Casimir bounds for spins 1/2 on a polyhedron of 3 triangles, 3 quadrilaterals, 3 pentagons and 1 hexagon

All 13 sites have spin s = 1/2. H = Σ J Sᵢ·Sⱼ over 21 bonds:
J = 1 on the path 1–2–…–13, 1–3, 1–10, 2–13, 3–6, 4–9, 5–8, 7–12, 7–13, 9–11
Bound E₀, the lowest of its 8192 energies, by splitting H into solvable pieces.

Bounds are rounded outwards (lower ones down, upper ones up). Gaps, the slack and its shares come from the printed numbers.

If H is a sum of pieces, E₀ is at least the sum of their lowest eigenvalues. S(A) sums the spins on the sites A, so S(A)² = Σ s(s+1) + 2Σ Sᵢ·Sⱼ. Two such spins of sizes a and b, coupled to c (written a ⊗ b → c), have S(A)·S(B) = [c(c+1) − a(a+1) − b(b+1)]/2. Images are under the 6 symmetries generated by (1 2)(4 6)(7 9)(10 13)(11 12) and (1 10)(2 11)(3 9)(6 8)(12 13).

Minimizing each bond, E₀ ≥ −21×(1/2)×(1/2 + 1) = −15.75. That would need S₃·S(1,2,4,6) = −4×0.75 = −3, below its minimum −1.5.

A star is a site with some of its neighbours. A linear program shares the couplings among stars:
  0.5 S₃·S(1,2,4,6) ≥ −0.5×(1/2)×(2 + 1) = −0.75; likewise S₇·S(6,8,12,13) and S₉·S(4,8,10,11)
  0.5 S₁·S(2,3,10) ≥ −0.5×(1/2)×(3/2 + 1) = −0.625 [6 images]
  0.5 S₄·S(3,5,9) ≥ −0.5×(1/2)×(3/2 + 1) = −0.625; likewise S₆·S(3,5,7) and S₈·S(5,7,9)
  0.5 S₅·S(4,6,8) ≥ −0.5×(1/2)×(3/2 + 1) = −0.625
Pairs in several pieces get their full J: 2×0.5 = 1 on 1–2, 1–3, 1–10, 3–4, 4–5 (and pairs equivalent by symmetry). So E₀ ≥ −3×0.75 − 6×0.625 − 3×0.625 − 0.625 = −8.5. No weights do better: ⟨Sᵢ·Sⱼ⟩ = −2/3 on 1–2, 10–11, 12–13; −1/3 on 1–3, 2–3, 7–12, 7–13, 9–10, 9–11; −0.25 on 1–10, 2–13, 11–12; −5/12 on 3–4, 3–6, 4–5, 4–9, 5–6, 5–8, 6–7, 7–8, 8–9 obeys all such inequalities at this energy. But it makes S(1,2,3)² = 2.25 + 2×(−2/3 − 2×1/3) = −5/12, below its minimum 0.75.

Adding triangles:
  S₄·S(3,5,9) ≥ −(1/2)×(3/2 + 1) = −1.25; likewise S₆·S(3,5,7) and S₈·S(5,7,9)
  0.5 S(1,2,3)² ≥ 0.5×(1/2)×(3/2) = 0.375; likewise S(7,12,13)² and S(9,10,11)²
  S₁·S₁₀ ≥ −(1/2)×(1/2 + 1) = −0.75; likewise S₂·S₁₃ and S₁₁·S₁₂
Subtract the squares' s(s+1) terms, 4.5×0.75 = 3.375. So E₀ ≥ −3×1.25 + 3×0.375 − 3×0.75 − 3.375 = −8.25. Bicliques such as S(3,5)·S(4,6) gain nothing.

S(A)², S(B)² and S(A)·S(B) commute, so mixed pieces are solvable too, bonded or not:
  −(3/23) S₁·S(3,4,6,9,11) + (1/46) S(3,4,6,9,11)² is least at 1/2 ⊗ 3/2 → 2: −(3/23)×(3/4) + (1/46)×(15/4) = −3/184 [6 images]
  −(1/23) S(1,3,10)·S(7,8,9) + (1/69) S(1,3,10)² + (2/23) S(7,8,9)² is least at 1/2 ⊗ 1/2 → 1: −(1/23)×(1/4) + (1/69)×(3/4) + (2/23)×(3/4) = 3/46 [6 images]
  (12/23) S₃·S(1,2,4,6) + (3/46) S(1,2,4,6)² is least at 1/2 ⊗ 2 → 3/2: (12/23)×(−3/2) + (3/46)×6 = −9/23 [3 images]
  (10/23) S₁·S(2,3,10) + (5/69) S(2,3,10)² is least at 1/2 ⊗ 3/2 → 1: (10/23)×(−5/4) + (5/69)×(15/4) = −25/92 [6 images]
  S₅·S(4,6,8) − (5/46) S(4,6,8)² is least at 1/2 ⊗ 3/2 → 1: (−5/4) − (5/46)×(15/4) = −305/184
  (1/46) S(1,7,10)² ≥ (1/46)×(1/2)×(3/2) = 3/184; likewise S(2,9,13)² and S(3,11,12)²
  (2/69) S₁·S₁₀ ≥ −(2/69)×(1/2)×(1/2 + 1) = −1/46; likewise S₂·S₁₃ and S₁₁·S₁₂
  −(1/69) S₁·S₁₁ ≥ −(1/69)×(1/2)×(1/2) = −1/276; likewise S₁·S₁₃, S₂·S₁₀, S₂·S₁₂, S₁₀·S₁₂ and S₁₁·S₁₃
  −(6/23) S₃·S₇ ≥ −(6/23)×(1/2)×(1/2) = −3/46; likewise S₃·S₉ and S₇·S₉
Pairs in several pieces get their full J: 2×10/23 + 3/23 = 1 on 1–2; 12/23 + 10/23 + 10/69 + 1/23 + 2/69 − 1/23 − 3/23 = 1 on 1–3; 3/23 − 3/23 = 0 on 1–4; 3/23 + 1/23 − 1/23 − 3/23 = 0 on 1–6; 2×1/23 − 2×1/23 = 0 on 1–7, 3–8; 1/23 − 1/23 = 0 on 1–8; 10/69 + 2/69 − 1/23 − 3/23 = 0 on 1–9; 2×10/23 + 1/23 + 3×2/69 = 1 on 1–10; 10/69 − 1/69 − 3/23 = 0 on 1–11; 12/23 + 2×4/23 + 3×1/23 = 1 on 3–4; 2×4/23 + 2×1/23 − 4×1/23 − 6/23 = 0 on 3–7; 3/23 + 2×1/23 − 5/23 = 0 on 4–6 (and pairs equivalent by symmetry). Subtract the squares' s(s+1) terms, (102/23)×(3/4) = 153/46. So E₀ ≥ −6×3/184 + 6×3/46 − 3×9/23 − 6×25/92 − 305/184 + 3×3/184 − 3×1/46 − 6×1/276 − 3×3/46 − 153/46 = −711/92.

Any state's mean energy bounds E₀ from above. A collinear state with 2, 4, 6, 8, 10, 12 down frustrates 1–3, 7–13, 9–11 and gives −18×0.25 + 3×0.25 = −3.75. In a coupled state Sᵢ acts as gᵢS(A) (projection theorem), with g = 1 at first. Joining A to B adds the energy K times the product S(A)·S(B), where K = Σ J gᵢgⱼ over the bonds between them:
  Align S(1,13) to 1: g = 1/2.
  Align S(4,6) to 1: g = 1/2.
  Align S(5,7,9) to 3/2: g = 1/3.
  Align S(10,12) to 1: g = 1/2.
  S(10,12) with S₁₁, 1 ⊗ 1/2 → 1/2: product (0.75 − 2 − 0.75)/2 = −1, K = 2×1×(1/2) = 1, energy −1; g scales by (2 − 1)/0.75 = 4/3 and −1/3.
  S₂ with S(10,11,12), 1/2 ⊗ 1/2 → 1: product (2 − 0.75 − 0.75)/2 = 0.25, K = 0, energy 0; g scales by 1/2 and 1/2.
  S(1,13) with S(2,10,11,12), 1 ⊗ 1 → 0: product (0 − 2 − 2)/2 = −2, K = 2×1×(1/2)×(1/2) + 2×1×(1/3)×(1/2) = 5/6, energy −5/3.
  S(5,7,9) with S₈, 3/2 ⊗ 1/2 → 1: product (2 − 3.75 − 0.75)/2 = −1.25, K = 3×1×(1/3) = 1, energy −1.25; g scales by (3.75 − 1.25)/2 = 5/4 and −1/4.
  S₃ with S(5,7,8,9), 1/2 ⊗ 1 → 3/2: product (3.75 − 0.75 − 2)/2 = 0.5, K = 0, energy 0; g scales by (0.75 + 0.5)/3.75 = 1/3 and 2/3.
  S(3,5,7,8,9) with S(4,6), 3/2 ⊗ 1 → 1/2: product (0.75 − 3.75 − 2)/2 = −2.5, K = 2×1×(1/3)×(1/2) + 4×1×(5/18)×(1/2) = 8/9, energy −20/9.
So E₀ ≤ −1 − 5/3 − 1.25 − 20/9 = −221/36, with S = 1/2 carried by S(3…9).

method | certified E₀ | relative gap to −6.5580
21 bonds | ≥ −15.7500 | 140%
+ 73 stars | ≥ −8.5000 | 30%
+ 3 triangles | ≥ −8.2500 | 26%
+ 3 bicliques | ≥ −8.2500 | 26%
37 pieces as above | ≥ −7.7283 | 18%
best mixed pieces found on pairs, ≤ 6 connected sites, stars or bicliques (<0.1 s) | ≥ −7.5665 | 15%
SDP, ⟨O†O⟩ ≥ 0 for O linear in the spins (17 moments, <0.1 s) | ≥ −11.8126 | 80%
SDP, O quadratic (397 moments, 0.4 s) | ≥ −6.8517 | 4.5%
collinear | ≤ −3.7500 | 43%
coupled | ≤ −6.1388 | 6.4%
diagonalization (blocks ≤ 572, 0.1 s) | −6.5581 to −6.5580 | 0

Uncertified ⟨Sᵢ·Sⱼ⟩, averaged over images, in the ground state (coupled state in brackets): −0.369 (−0.444) on 1–2, −0.049 (0.000) on 1–3, −0.533 (−0.444) on 1–10, −0.402 (−0.394) on 3–4, −0.382 (−0.370) on 4–5. The last split's slack, −6.558 + 7.7283 = 1.1703, divides among its pieces by how far their means in that state (from unrounded correlations) exceed their minima:
piece | mean | minimum | share with images
(12/23) S₃·S(1,2,4,6) + (3/46) S(1,2,4,6)² | −0.294 | −9/23 | 25%
(10/23) S₁·S(2,3,10) + (5/69) S(2,3,10)² | −0.2235 | −25/92 | 25%
−(1/23) S(1,3,10)·S(7,8,9) + (1/69) S(1,3,10)² + (2/23) S(7,8,9)² | 0.097 | 3/46 | 16%
−(3/23) S₁·S(3,4,6,9,11) + (1/46) S(3,4,6,9,11)² | 0.011 | −3/184 | 14%
S₅·S(4,6,8) − (5/46) S(4,6,8)² | −1.527 | −305/184 | 11%
−(6/23) S₃·S₇ | −0.050 | −3/46 | 4%
(1/46) S(1,7,10)² | 0.026 | 3/184 | 2%
(2/69) S₁·S₁₀ | −0.0154 | −1/46 | 2%
−(1/69) S₁·S₁₁ | −0.0028 | −1/276 | <0.5%
Rounding makes the shares total 99%.

Diagonalization finds S = 1/2 for the ground state. It puts other total spins, led by 3/2, above −5.8217, so at least 0.7363 higher.